Choosing moments to bound the energy of a seven-site cluster with 14 bonds in the Hubbard model

The seven sites have one orbital each, and the 14 bonds are 1–2–…–7, 1–7, 2–6, 3–5, 3–6, 3–7, 4–6, 4–7 and 5–7. The Hamiltonian is H = −t Σ hᵢⱼ + U Σ nᵢ↑nᵢ↓, where hᵢⱼ = Σσ (c†ᵢσ cⱼσ + h.c.) hops along a bond. Here t = 1 and U = 6, so energies are in units of t.

E₀ is the lowest energy of this finite lattice model with four electrons. Which of 10 families of constraints raise a lower bound on it most cheaply?

Bounds are rounded outwards (lower ones down, upper ones up), and in the table of candidates, shares between 1.5% and 2% are rounded down. Unless stated otherwise, gaps and percentages come from the printed numbers.

The one-electron levels are −4.303, −1, −0.166, 1 (twice), 1.269 and 2.200, so four free electrons close a shell below a gap of 0.834, at a total of −10.61. With the interaction, the best determinant found, which breaks spin symmetry with |n↑ − n↓| up to 0.86, gives E₀ ≤ −7.930, and a Lanczos vector of spin 0 over 441 determinants gives E₀ ≤ −8.588. Their difference, 0.658, serves as the correlation energy.

A ground state makes the matrix ⟨A†B⟩ positive semidefinite for A, B in any list of operators, and has ⟨A†(Σnᵢ − 4)⟩ = 0, so the least ⟨H⟩ under these conditions is a lower bound. The first list has 1, cᵢσ, nᵢ, nᵢ↑nᵢ↓, cᵢ↑cᵢ↓, the spins Sᵢ and their adjoints. Averaging over spin rotations and the four permutations of the sites that preserve H leaves 92 unknown moments, and the bound is −10.607, which up to rounding is no better than dropping the interaction. No state has the optimal moments found. They make site 2 empty, single and double with probabilities p₀ = 0.080, p₁ = 0.920 and p₂ = 0.000, for which Cauchy–Schwarz limits √(⟨h₁₂⟩² + ⟨h₂₃⟩² + ⟨h₂₆⟩²) to √(8p₁)(√p₀ + √p₂) = 0.77, yet they have √(1.755² + 0.441² + 0.441²) = 1.86.

At site 2 the equations of motion are
  [c₂↑, H] = −c₁↑ − c₃↑ − c₆↑ + 6n₂↓c₂↑,
  [n₂↓c₂↑, H] = 6n₂↓c₂↑ − (n₂↓c₁↑ − S⁻₂c₁↓ + c†₁↓c₂↑c₂↓) − (n₂↓c₃↑ − S⁻₂c₃↓ + c†₃↓c₂↑c₂↓) − (n₂↓c₆↑ − S⁻₂c₆↓ + c†₆↓c₂↑c₂↓).
They suggest some of these 10 candidates, each taken together with adjoints, spin-rotated images and i ↔ j:
- Hubbard operators: nᵢ↓cᵢ↑ on the 7 sites
- hops: Σσ c†ᵢσ cⱼσ on the 14 bonds
- singlet pairs: cᵢ↑cⱼ↓ − cᵢ↓cⱼ↑ on the 14 bonds
- spin-dressed electrons: Sᶻᵢcⱼ↑ + S⁻ᵢcⱼ↓ on the 14 bonds
- pair-dressed holes: c†ⱼ↓cᵢ↑cᵢ↓ on the 14 bonds
- electron triples: cᵢ↑cᵢ↓cⱼ↑ on the 14 bonds
- exchange operators: Sᵢ·Sⱼ on the 14 bonds
- distant spin dressings: Sᶻᵢcₖ↑ + S⁻ᵢcₖ↓ on the 7 pairs i, k two bonds apart
- distant pair dressings: c†ₖ↓cᵢ↑cᵢ↓ on the 7 pairs i, k two bonds apart
- two-site density matrices: ρ ⪰ 0 on the 14 bonds

Each round tries every candidate left. The table gives the share of the remaining gap that it closes, and in brackets the moments that it adds. Of those that close at least 2% and a third of the round's largest share, the best per added moment is kept. A row ends when its family is kept. We stop after six rounds. Figures for sets whose bounds aren't printed use unrounded values.

candidate | round 1 | round 2 | round 3 | round 4 | round 5 | round 6
Hubbard operators | 64% (34)
hops | 25% (144) | 9% (130) | 11% (124) | 5% (124) | 4% (86) | 7% (80)
singlet pairs | 30% (83) | 21% (69) | 21% (69) | 6% (69) | 0% (69) | 1% (51)
spin-dressed electrons | 0% (191) | 79% (202) | 77% (264) | 71% (264)
pair-dressed holes | 53% (169) | 23% (209) | 24% (280) | 24% (280) | 29% (323) | 48% (299)
electron triples | 0% (189) | 0% (173) | 1% (173) | 0% (173) | 0% (154) | 0.1% (120)
exchange operators | 0% (87) | 0% (87) | 1% (81) | 0.3% (81) | 1.9% (56) | 2% (56)
distant spin dressings | 0% (76) | 45% (94)
distant pair dressings | 4% (69) | 18% (91) | 7% (123) | 11% (123) | 19% (181)
two-site density matrices | 37% (22) | 26% (0) | 29% (0)

round | added | moments | largest block | seconds for the kept set | E₀ ≥ | gap/correlation energy
1 | Hubbard operators | 126 | 10 | 0.06 | −9.313 | 110%
2 | distant spin dressings | 220 | 18 | 0.07 | −8.985 | 60%
3 | two-site density matrices | 220 | 18 | 0.1 | −8.868 | 43%
4 | spin-dressed electrons | 484 | 32 | 0.3 | −8.669 | 12%
5 | distant pair dressings | 665 | 40 | 0.6 | −8.654 | 10%
6 | pair-dressed holes | 964 | 54 | 0.8 | −8.622 | 5.2%

The spin-dressed electrons work together with the Hubbard operators: they raise the bound by under 0.001 in round 1, but by 0.574 in round 2. Once the Hubbard operators are in, the gain from pair-dressed holes falls from 1.079 to 0.166. Leaving one family out of the final set multiplies its gap by 9.3 (Hubbard operators), 2.2 (distant spin dressings), 1.08 (two-site density matrices), 5.5 (spin-dressed electrons), 1.71 (distant pair dressings) and 1.94 (pair-dressed holes).

Here are some uncertified moments of the optima found, beside the symmetry-averaged trial state's. Spin correlations are left out where the energy needn't fix them yet.

moment | round 1 | round 2 | round 6 | trial state
⟨n₁⟩ | 0.796 | 0.773 | 0.860 | 0.875
⟨n₂⟩ | 0.730 | 0.715 | 0.827 | 0.839
⟨n₃⟩ | 0.475 | 0.469 | 0.429 | 0.424
⟨n₄⟩ | 0.474 | 0.508 | 0.506 | 0.509
⟨n₇⟩ | 0.576 | 0.559 | 0.442 | 0.421
⟨n₁↑n₁↓⟩ | 0.007 | 0.009 | 0.023 | 0.026
⟨n₂↑n₂↓⟩ | 0.009 | 0.013 | 0.030 | 0.033
⟨n₃↑n₃↓⟩ | 0.016 | 0.018 | 0.020 | 0.020
⟨n₄↑n₄↓⟩ | 0.013 | 0.022 | 0.023 | 0.024
⟨n₇↑n₇↓⟩ | 0.016 | 0.018 | 0.019 | 0.020
⟨h₁₂⟩ | 0.890 | 0.950 | 0.888 | 0.926
⟨h₁₇⟩ | 0.713 | 0.555 | 0.485 | 0.446
⟨h₂₃⟩ | 0.613 | 0.495 | 0.485 | 0.464
⟨h₃₄⟩ | 0.657 | 0.682 | 0.674 | 0.679
⟨h₃₆⟩ | 0.950 | 0.938 | 0.820 | 0.812
⟨S₁·S₂⟩ | – | – | −0.461 | −0.493
⟨S₁·S₇⟩ | – | – | −0.014 | −0.008
⟨S₂·S₃⟩ | – | – | −0.026 | −0.022
⟨S₃·S₄⟩ | – | – | −0.055 | −0.054

The mean occupations per one-electron orbital, each rounded on its own, are:

level | round 1 | round 2 | round 6 | trial state
−4.303 | 1.962 | 1.931 | 1.919 | 1.921
−1.000 | 1.330 | 1.405 | 1.495 | 1.538
−0.166 | 0.685 | 0.583 | 0.421 | 0.367
1.000 | 0.009 | 0.026 | 0.031 | 0.031
1.269 | 0.003 | 0.016 | 0.026 | 0.023
2.200 | 0.002 | 0.014 | 0.075 | 0.087

With the multipliers checked in interval arithmetic, the families kept give −8.622 ≤ E₀ ≤ −8.588. For other values of U, here is the bracket with the first list and Hubbard operators, and the share of it that one more family closes.

U | −8 | −2 | 1 | 2 | 4 | 8 | 16
E₀ ≤ | −19.990 | −12.224 | −10.036 | −9.598 | −8.989 | −8.304 | −7.705
E₀ ≥ | −20.557 | −12.388 | −10.112 | −9.839 | −9.525 | −9.150 | −8.750
hops | 0% | 0% | 0.1% | 4% | 8% | 10% | 10%
singlet pairs | 0% | 0% | 2% | 15% | 21% | 21% | 20%
spin-dressed electrons | 21% | 34% | 78% | 79% | 80% | 78% | 75%
pair-dressed holes | 17% | 25% | 37% | 32% | 25% | 22% | 20%
electron triples | 0% | 0% | 0% | 0% | 0% | 0% | 0%
exchange operators | 0% | 0% | 0% | 0% | 0% | 0% | 0%
distant spin dressings | 8% | 29% | 54% | 53% | 48% | 44% | 42%
distant pair dressings | 12% | 22% | 20% | 20% | 18% | 17% | 14%
two-site density matrices | 7% | 1% | 13% | 23% | 25% | 26% | 29%